From DG towards DQG, one inequality at a time: CuH₂ with H1–Cu–H2 at 165°, (7e, 5o)

The model geometry is C2v, with these bond lengths in Å: each Cu–H 1.53. Angle: H1–Cu–H2 126°. From there the angle H1–Cu–H2 is set to 165°. H is the Coulomb Hamiltonian of 7 electrons in the 5 natural orbitals of a ²B₂ CASSCF/cc-pVDZ solution, with 12 inner orbitals (6 a₁, 1 a₂, 3 b₁, 2 b₂) kept full. This finite model is defined by its integrals in double precision, and its lower bounds say nothing about the continuum.

Orbitals (C2v labels; main atomic weights):
1 (a₁): on Cu; Cu 3d 83%, Cu 4s 9%
2 (a₁): σ(Cu–H); H 1s 61%, Cu 4s 23%
3 (b₂): nonbonding; H 1s 94%
4 (b₂): Cu 3d
5 (a₁): σ*(Cu–H); Cu 4s 65%, H 1s 30%

The determinant Φ with occupations |22210⟩ and unpaired spins up lies at −1640.0705 hartree. E is H's lowest doublet eigenvalue, in millihartree (mEh) from there, and −E will be called the correlation energy. Starting from the DG lower bound, how much does each short violated inequality of type Q buy?

Energy bounds are rounded outwards (lower ones down, upper ones up). The gaps and percentages that follow come from the printed numbers.

⟨H⟩ is linear in the one- and two-electron density matrices (the moments), so its minimum under conditions that every state obeys is a lower bound, here certified in interval arithmetic. The minimizing moments are called the optimum. With annihilators a, occupations n = a†a and their total N, ⟨B†B⟩ ≥ 0 for any linear combination B of monomials aa (D), a†a† (Q) or a†a (G). With S_z = S = 1/2, the sum rules are ⟨X(N↑ − 4)⟩ = ⟨X(N↓ − 3)⟩ = ⟨XS₊⟩ = 0 for X = 1 or a†a.

Full CI (20 ²B₂ functions) gives a state Ψ with the leading weights |22210⟩ 0.989, |22012⟩ 0.0064, |20212⟩ 0.0019, |12121⟩ 0.0012, |02212⟩ 0.00054, |21121⟩ 0.00043 and occupations 1.998, 1.996, 1.986, 1.002, 0.020. Ψ proves E ≤ −12.146 and is numerically exact, so a lower bound's gap to that is its own slack. DG gives E ≥ −18.31, a gap of 51% of the correlation energy, and DQG gives E ≥ −12.779 (5.2%, in 0.07 s). Each step below finds a few monomials that expose a violation in the last optimum, imposes the condition on all their combinations (a small block of its matrix), and minimizes again. Progress is given as a share of the way from DG to DQG. Moments are uncertified, and those of the DG optimum include the occupations 1.970, 1.985, 1.969, 1.036, 0.041.

Step 1. The optimum violates Q on orbitals 2 [σ(Cu–H)], 3 [nonbonding] and 5 [σ*(Cu–H)]. Take B₁ = a†₅↑a†₅↓, B₂ = a†₃↑a†₃↓ and B₃ = a†₂↑a†₂↓.
rounded mean of | Ψ | DG
B₁†B₁ = (1−n₅↑)(1−n₅↓) = 1 − n₅↑ − n₅↓ + n₅↑n₅↓ | 0.989 | 0.978
B₂†B₂ = (1−n₃↑)(1−n₃↓) = 1 − n₃↑ − n₃↓ + n₃↑n₃↓ | 0.006 | 0.006
B₃†B₃ = (1−n₂↑)(1−n₂↓) = 1 − n₂↑ − n₂↓ + n₂↑n₂↓ | 0.002 | 0.004
B₁†B₂ = a₅↓a₅↑a†₃↑a†₃↓ = a†₃↑a†₃↓a₅↓a₅↑ | −0.079 | −0.097
B₁†B₃ = a₅↓a₅↑a†₂↑a†₂↓ = a†₂↑a†₂↓a₅↓a₅↑ | −0.043 | −0.076
B₂†B₃ = a₃↓a₃↑a†₂↑a†₂↓ = a†₂↑a†₂↓a₃↓a₃↑ | 0.003 | −0.004
For B = B₁ + 4B₂ + 4B₃, the last column gives ⟨B†B⟩ = 0.978 + 16×0.006 + 16×0.004 − 8×0.097 − 8×0.076 − 32×0.004 = −0.374, against 0.237 in Ψ. Then E ≥ −15.65, up by 2.66, and 48% of the way.

Step 2. The optimum violates Q on orbitals 1 [on Cu], 2 [σ(Cu–H)], 3 [nonbonding] and 4 [Cu 3d]. Take B₁ = a†₂↓a†₃↓ and B₂ = a†₁↓a†₄↓.
rounded mean of | Ψ | after step 1
B₁†B₁ = (1−n₂↓)(1−n₃↓) = 1 − n₂↓ − n₃↓ + n₂↓n₃↓ | 0.000 | 0.002
B₂†B₂ = (1−n₁↓)(1−n₄↓) = 1 − n₁↓ − n₄↓ + n₁↓n₄↓ | 0.001 | 0.000
B₁†B₂ = a₃↓a₂↓a†₁↓a†₄↓ = a†₁↓a†₄↓a₃↓a₂↓ | 0.000 | 0.007
In the last column B₂ has a mean square of about zero, which by Cauchy–Schwarz leaves no room for such a cross term. For B = B₁ − B₂, ⟨B†B⟩ = 0.002 + 0.000 − 2×0.007 = −0.012, against 0.001 in Ψ. Then E ≥ −15.60, up by 0.05, and 49% of the way.

Step 3. The optimum violates Q on orbital 4 [Cu 3d]. For B = a†₄↑a†₄↓, B†B = (1−n₄↑)(1−n₄↓) = 1 − n₄↑ − n₄↓ + n₄↑n₄↓ has the rounded mean 0.000 in Ψ, but −0.003 in that optimum. Then E ≥ −15.47, up by 0.13, and 51% of the way.

Step 4. The optimum violates Q on orbitals 1 [on Cu], 3 [nonbonding] and 5 [σ*(Cu–H)]. Take B₁ = a†₅↑a†₅↓, B₂ = a†₃↑a†₃↓ and B₃ = a†₁↑a†₁↓.
rounded mean of | Ψ | after step 3
B₁†B₁ = (1−n₅↑)(1−n₅↓) = 1 − n₅↑ − n₅↓ + n₅↑n₅↓ | 0.9893 | 0.9806
B₂†B₂ = (1−n₃↑)(1−n₃↓) = 1 − n₃↑ − n₃↓ + n₃↑n₃↓ | 0.0064 | 0.0075
B₃†B₃ = (1−n₁↑)(1−n₁↓) = 1 − n₁↑ − n₁↓ + n₁↑n₁↓ | 0.0005 | 0.0025
B₁†B₂ = a₅↓a₅↑a†₃↑a†₃↓ = a†₃↑a†₃↓a₅↓a₅↑ | −0.0793 | −0.0830
B₁†B₃ = a₅↓a₅↑a†₁↑a†₁↓ = a†₁↑a†₁↓a₅↓a₅↑ | −0.0231 | −0.0553
B₂†B₃ = a₃↓a₃↑a†₁↑a†₁↓ = a†₁↑a†₁↓a₃↓a₃↑ | 0.0019 | 0.0001
For B = B₁ + 5B₂ + 6B₃, the last column gives ⟨B†B⟩ = 0.9806 + 25×0.0075 + 36×0.0025 − 10×0.0830 − 12×0.0553 + 60×0.0001 = −0.2295, against 0.2111 in Ψ. Then E ≥ −15.07, up by 0.40, and 59% of the way.

Step 5. The optimum violates Q on orbitals 1 [on Cu] and 4 [Cu 3d]. For B = a†₁↑a†₄↓, B†B = (1−n₁↑)(1−n₄↓) = 1 − n₁↑ − n₄↓ + n₁↑n₄↓ has the mean 0.001 in Ψ, but −0.002 in that optimum. Then E ≥ −14.98, up by 0.09, and 60% of the way.

Step 6. The optimum violates Q on orbitals 2 [σ(Cu–H)], 3 [nonbonding] and 5 [σ*(Cu–H)]. Take B₁ = a†₃↓a†₅↑ and B₂ = a†₂↓a†₃↑.
rounded mean of | Ψ | after step 5
B₁†B₁ = (1−n₃↓)(1−n₅↑) = 1 − n₃↓ − n₅↑ + n₃↓n₅↑ | 0.0006 | 0.0035
B₂†B₂ = (1−n₂↓)(1−n₃↑) = 1 − n₂↓ − n₃↑ + n₂↓n₃↑ | 0.0001 | −0.0006
B₁†B₂ = a₅↑a₃↓a†₂↓a†₃↑ = a†₂↓a†₃↑a₅↑a₃↓ | 0.0001 | 0.0038
The last column's −0.0006 for B₂ is already impossible, and the cross term makes it worse. For B = B₁ − B₂, ⟨B†B⟩ = 0.0035 − 0.0006 − 2×0.0038 = −0.0047, against 0.0005 in Ψ. Then E ≥ −14.72, up by 0.26, and 65% of the way.

Step 7. The optimum violates Q on orbitals 1 [on Cu], 2 [σ(Cu–H)] and 5 [σ*(Cu–H)]. Take B₁ = a†₅↑a†₅↓, B₂ = a†₂↑a†₂↓ and B₃ = a†₁↑a†₁↓.
rounded mean of | Ψ | after step 6
B₁†B₁ = (1−n₅↑)(1−n₅↓) = 1 − n₅↑ − n₅↓ + n₅↑n₅↓ | 0.9893 | 0.9825
B₂†B₂ = (1−n₂↑)(1−n₂↓) = 1 − n₂↑ − n₂↓ + n₂↑n₂↓ | 0.0019 | 0.0037
B₃†B₃ = (1−n₁↑)(1−n₁↓) = 1 − n₁↑ − n₁↓ + n₁↑n₁↓ | 0.0005 | 0.0025
B₁†B₂ = a₅↓a₅↑a†₂↑a†₂↓ = a†₂↑a†₂↓a₅↓a₅↑ | −0.0434 | −0.0547
B₁†B₃ = a₅↓a₅↑a†₁↑a†₁↓ = a†₁↑a†₁↓a₅↓a₅↑ | −0.0231 | −0.0467
B₂†B₃ = a₂↓a₂↑a†₁↑a†₁↓ = a†₁↑a†₁↓a₂↓a₂↑ | 0.0010 | −0.0015
For B = B₁ + 7B₂ + 7B₃, the last column gives ⟨B†B⟩ = 0.9825 + 49×0.0037 + 49×0.0025 − 14×0.0547 − 14×0.0467 − 98×0.0015 = −0.2803, against 0.2739 in Ψ. Then E ≥ −14.46, up by 0.26, and 70% of the way.

Step 8. The optimum violates Q on orbitals 1 [on Cu], 2 [σ(Cu–H)] and 4 [Cu 3d]. Take B₁ = a†₂↓a†₄↓ and B₂ = a†₁↓a†₄↓.
rounded mean of | Ψ | after step 7
B₁†B₁ = (1−n₂↓)(1−n₄↓) = 1 − n₂↓ − n₄↓ + n₂↓n₄↓ | 0.0019 | 0.0003
B₂†B₂ = (1−n₁↓)(1−n₄↓) = 1 − n₁↓ − n₄↓ + n₁↓n₄↓ | 0.0006 | 0.0000
B₁†B₂ = −(1 − n₄↓)a†₁↓a₂↓ | 0.0003 | 0.0021
In the last column B₂ has a mean square of about zero, which by Cauchy–Schwarz leaves no room for such a cross term. For B = B₁ − B₂, ⟨B†B⟩ = 0.0003 + 0.0000 − 2×0.0021 = −0.0039, against 0.0019 in Ψ. Then E ≥ −14.38, up by 0.08, and 71% of the way.

Step 9. The optimum violates Q on orbitals 2 [σ(Cu–H)] and 5 [σ*(Cu–H)]. For B = a†₂↓a†₅↑, B†B = (1−n₂↓)(1−n₅↑) = 1 − n₂↓ − n₅↑ + n₂↓n₅↑ has the mean 0.0001 in Ψ, but −0.0018 in that optimum. Then E ≥ −14.30, up by 0.08, and 73% of the way.

Step 10. The optimum violates Q on orbitals 1 [on Cu], 3 [nonbonding], 4 [Cu 3d] and 5 [σ*(Cu–H)]. Take B₁ = a†₃↓a†₅↓ and B₂ = a†₁↓a†₄↓.
rounded mean of | Ψ | after step 9
B₁†B₁ = (1−n₃↓)(1−n₅↓) = 1 − n₃↓ − n₅↓ + n₃↓n₅↓ | 0.0009 | 0.0023
B₂†B₂ = (1−n₁↓)(1−n₄↓) = 1 − n₁↓ − n₄↓ + n₁↓n₄↓ | 0.0006 | 0.0001
B₁†B₂ = a₅↓a₃↓a†₁↓a†₄↓ = a†₁↓a†₄↓a₅↓a₃↓ | 0.0005 | 0.0026
In the last column the cross term's size exceeds the Cauchy–Schwarz limit √(0.0023×0.0001) = 0.0005. For B = B₁ − B₂, ⟨B†B⟩ = 0.0023 + 0.0001 − 2×0.0026 = −0.0028, against 0.0005 in Ψ. Then E ≥ −14.27, up by 0.03, and 73% of the way.

Some later steps, taken in the same way:
step | type | the block's lowest eigenvalue | E ≥ | of the way | gap over −E
15 | Q | −0.00076 | −13.97 | 78% | 15%
20 | Q | −0.00054 | −13.75 | 82% | 13%
30 | Q | −0.00037 | −13.55 | 86% | 12%
40 | Q | −0.00019 | −13.40 | 89% | 10%

At step 10, withdrawing the block of step 1, 2, 3, 4, 5, 6, 7, 8, 9 or 10 would cost 2.61, 0.02, under 0.01, 0.28, 0.02, 0.29, 0.32, 0.10, 0.09 or 0.03 mEh. After step 40, the whole matrix still has an eigenvalue of −0.0015 in Q.